Lower bounds from smaller clusters, for charges (−1, −1, +2, +1) of masses (10, 2, 1, 1)

Four point charges move in continuous three-dimensional space, with H = Σ pᵢ²/2mᵢ + Σᵢ<ⱼ qᵢqⱼ/rᵢⱼ and ħ = 1. Particles 1 to 4 have charges −1, −1, +2, +1 and masses 10, 2, 1, 1. E is the bottom of the spectrum, at zero total momentum. Labels such as 13 name groups of particles. Bound E by splitting H.

Bounds are rounded outwards (lower ones down, upper ones up). Gaps, and percentages of them, come from the printed numbers.

If H is split into pieces, E is at least the sum of their ground energies. An attraction −g/r with kinetic energy νk²/2, where the momentum k is conjugate to the separation, has the ground energy −g²/(2ν). An isolated pair has ν = 1/mᵢ + 1/mⱼ:
attracting pairs | g | ν | energy alone
13 | 2 | 1.1 | −20/11
14 | 1 | 1.1 | −5/11
23 | 2 | 1.5 | −4/3
24 | 1 | 1.5 | −1/3

Drop the repulsions (12, 34) and divide each particle's kinetic energy equally among its attractions. Rounded down, the pairs get ν₁₃ = ν₁₄ = 0.55; ν₂₃ = ν₂₄ = 0.75, so E ≥ −½[4/0.55 + 1/0.55 + 4/0.75 + 1/0.75] ≥ −7.8788. Better, particle 1 gives all to 13; 2 gives all to 23; 3 gives 0.7 to 13 and 0.3 to 23; 4 gives 0.5 to 14 and 0.5 to 24. Then ν₁₃ = ν₂₃ = 0.8; ν₁₄ = ν₂₄ = 0.5, and E ≥ −½[2 × 4/0.8 + 2 × 1/0.5] = −7.0000.

At zero total momentum p₁ can be eliminated, and any combination Σcₙpₙ with cⱼ − cᵢ = 1 (and c₁ = 0) is conjugate to the separation of i and j. A semidefinite program picks
k₁₃ = 0.379p₂ + p₃ + 0.17p₄, ν₁₃ = 0.901
k₁₄ = 0.163p₂ + 0.073p₃ + p₄, ν₁₄ = 0.689
k₂₃ = −0.586p₂ + 0.414p₃ − 0.141p₄, ν₂₃ = 1.103
k₂₄ = −0.309p₂ − 0.074p₃ + 0.691p₄, ν₂₄ = 0.758
To three decimals, Σνk² is 0.599p₂² + 1.098p₃² + 1.099p₄² + 0.199p₂·p₃ + 0.199p₂·p₄ + 0.201p₃·p₄, and twice the kinetic energy is 0.6p₂² + 1.1p₃² + 1.1p₄² + 0.2p₂·p₃ + 0.2p₂·p₄ + 0.2p₃·p₄. Unrounded, the latter minus the former is positive semidefinite. So E ≥ −½[4/0.901 + 1/0.689 + 4/1.103 + 1/0.758] ≥ −5.4184.

A triple can also keep part of a repulsion. Each takes a positive part of the kinetic form, which fixes its three ν (rounded here, with their shares of the isolated values; the rest of each is spent in triples that lack that pair). Its energy is at least inf (hφ)/φ for its Hamiltonian h and any φ > 0 (Barta). Here log φ is a polynomial of 255 terms in compactified distances, and Bernstein expansions verify the infimum. With optimized shares:
134: potential −0.74/r₁₃ − 1/r₁₄ + 0.98/r₃₄, with ν₁₃ = 0.3893 (35%), ν₁₄ = 0.7092 (64%), ν₃₄ = 0.6038 (30%). Its pair 14 alone would have −0.7050, and the triple is above −0.71174.
234: potential −0.74/r₂₃ − 1/r₂₄ + 1.02/r₃₄, with ν₂₃ = 0.5444 (36%), ν₂₄ = 0.9938 (66%), ν₃₄ = 0.2546 (13%). Its pair 24 alone would have −0.5031, and the triple is above −0.50835.
123: potential −1.26/r₁₃ − 1.26/r₂₃ + 1/r₁₂, with ν₁₃ = 0.6889 (63%), ν₂₃ = 0.8686 (58%), ν₁₂ = 0.1299 (22%). Its pair 13 alone would have −1.152, and the triple is above −1.36664.
No attraction goes to 124. So E ≥ −0.71174 − 0.50835 − 1.36664 ≥ −2.5868.

From above, the separately calculated fragments 123 + 4 give E ≤ −2.4853, which 200 correlated Gaussians don't improve. Relative to that energy:
pieces | E ≥ | gap | seconds
pairs, equal shares | −7.8788 | 217% | –
pairs, tuned shares | −7.0000 | 182% | –
pairs, mixed momenta | −5.4184 | 118% | 0.04
triples | −2.5868 | 4.1% | 56
Thus −2.5868 ≤ E ≤ −2.4853, from the row for triples. Triples close 97% of the gap that pairs leave.

The rest is uncertified. The triples' own trial energies add up to −2.5710, so up to about 16% of their gap comes from bounding them, and the rest from the splitting. With the repulsions dropped, the best triples would give about −5.22. The last column is the loss, relative to |E|, of the best splitting without that triple and its copies.
triple | loss without it
134 | 19%
234 | 19%
123 | 52%